Where the heavier nuclei go in LiH₄⁶⁺ as a piece of the body-centred cubic lattice

Sites 1–5 are fixed at (0,2,0), (1,1,1), (2,0,0), (2,2,2) and (3,3,3), in units of 0.7/√3. Arrangement I has Li on 1; II has Li on 2; III has Li on 4; IV has Li on 5. The other sites hold protons. An electron in ℝ³ has H = −½Δ − Σ Zᵢ/rᵢ in atomic units, Zᵢ being the 5 charges and rᵢ its distances to them. How do I, II, III and IV rank by the ground energy E, and by E + U with the nuclear repulsion U?

Bounds are rounded outwards (lower ones down, upper ones up). Differences and the percentage come from the printed bounds.

First, each one's point group, its repulsion, and the upper bound from an atomic orbital exp(−Zᵢrᵢ) on the best site:
I (C₁): U = 6/0.7 + 7/√(3.92/3) + 1/1.4 + 4/√(9.31/3) is in [17.6800, 17.6801]. Site 1 feels the potential 1/0.7 + 2/1.14 + 1/1.76 ≈ 3.75, and gives E ≤ −8.17.
II (Cs): U = 10/0.7 + 3/√(3.92/3) + 3/1.4 + 2/√(9.31/3) is in [20.1883, 20.1884]. Site 2 feels the potential 3/0.7 + 1/1.4 ≈ 5.00, and gives E ≤ −9.29.
III (Cs): U = 8/0.7 + 7/√(3.92/3) + 1/1.4 + 2/√(9.31/3) is in [19.4018, 19.4019]. Site 4 feels the potential 2/0.7 + 2/1.14 ≈ 4.61, and gives E ≤ −8.96.
IV (Cs): U = 6/0.7 + 3/√(3.92/3) + 3/1.4 + 6/√(9.31/3) is in [16.7446, 16.7447]. Site 5 feels the potential 1/0.7 + 1/1.4 + 2/1.76 ≈ 3.28, and gives E ≤ −7.71.

By Lieb's monotonicity theorem, E can't fall if none of the 10 distances shrinks. No matching of equal nuclei does that for any two of I, II, III and IV.

Write E = −k²/2. Relative to −½Δ + k²/2, each k/rᵢ has the eigenvalue 1/n on the nth shell of Sturmians (hydrogen orbitals with exponent k) about its site. Raising these to 1/(N+1) past shell N can only strengthen the attraction, and dropping them only weaken it, so finite matrices enclose E (Birman–Schwinger). The table has these enclosures, and how many of the 6 pairs they order.
N | I | II | III | IV | by E | by E+U | time
2 | [−9.84, −6.62] | [−10.4, −7.5] | [−10.2, −7.1] | [−9.75, −6.06] | 0 | 0 | 70 ms
4 | [−8.73, −8.00] | [−9.60, −9.05] | [−9.28, −8.77] | [−8.33, −7.38] | 4 | 4 | 90 ms
6 | [−8.56, −8.31] | [−9.49, −9.31] | [−9.17, −8.99] | [−8.10, −7.75] | 6 | 6 | 0.3 s
9 | [−8.497, −8.409] | [−9.449, −9.389] | [−9.123, −9.062] | [−8.01, −7.88] | 6 | 6 | 3.2 s

With the best bounds above, the differences in E are III − II in [0.26, 0.39], I − III in [0.56, 0.72] and IV − I in [0.39, 0.62]. So II < III < I < IV. The widest enclosure is 9.4% of the least difference between II and IV, 1.379. The differences in E + U are I − IV in [0.31, 0.54], III − I in [1.00, 1.16] and II − III in [0.39, 0.53]. So IV < I < III < II.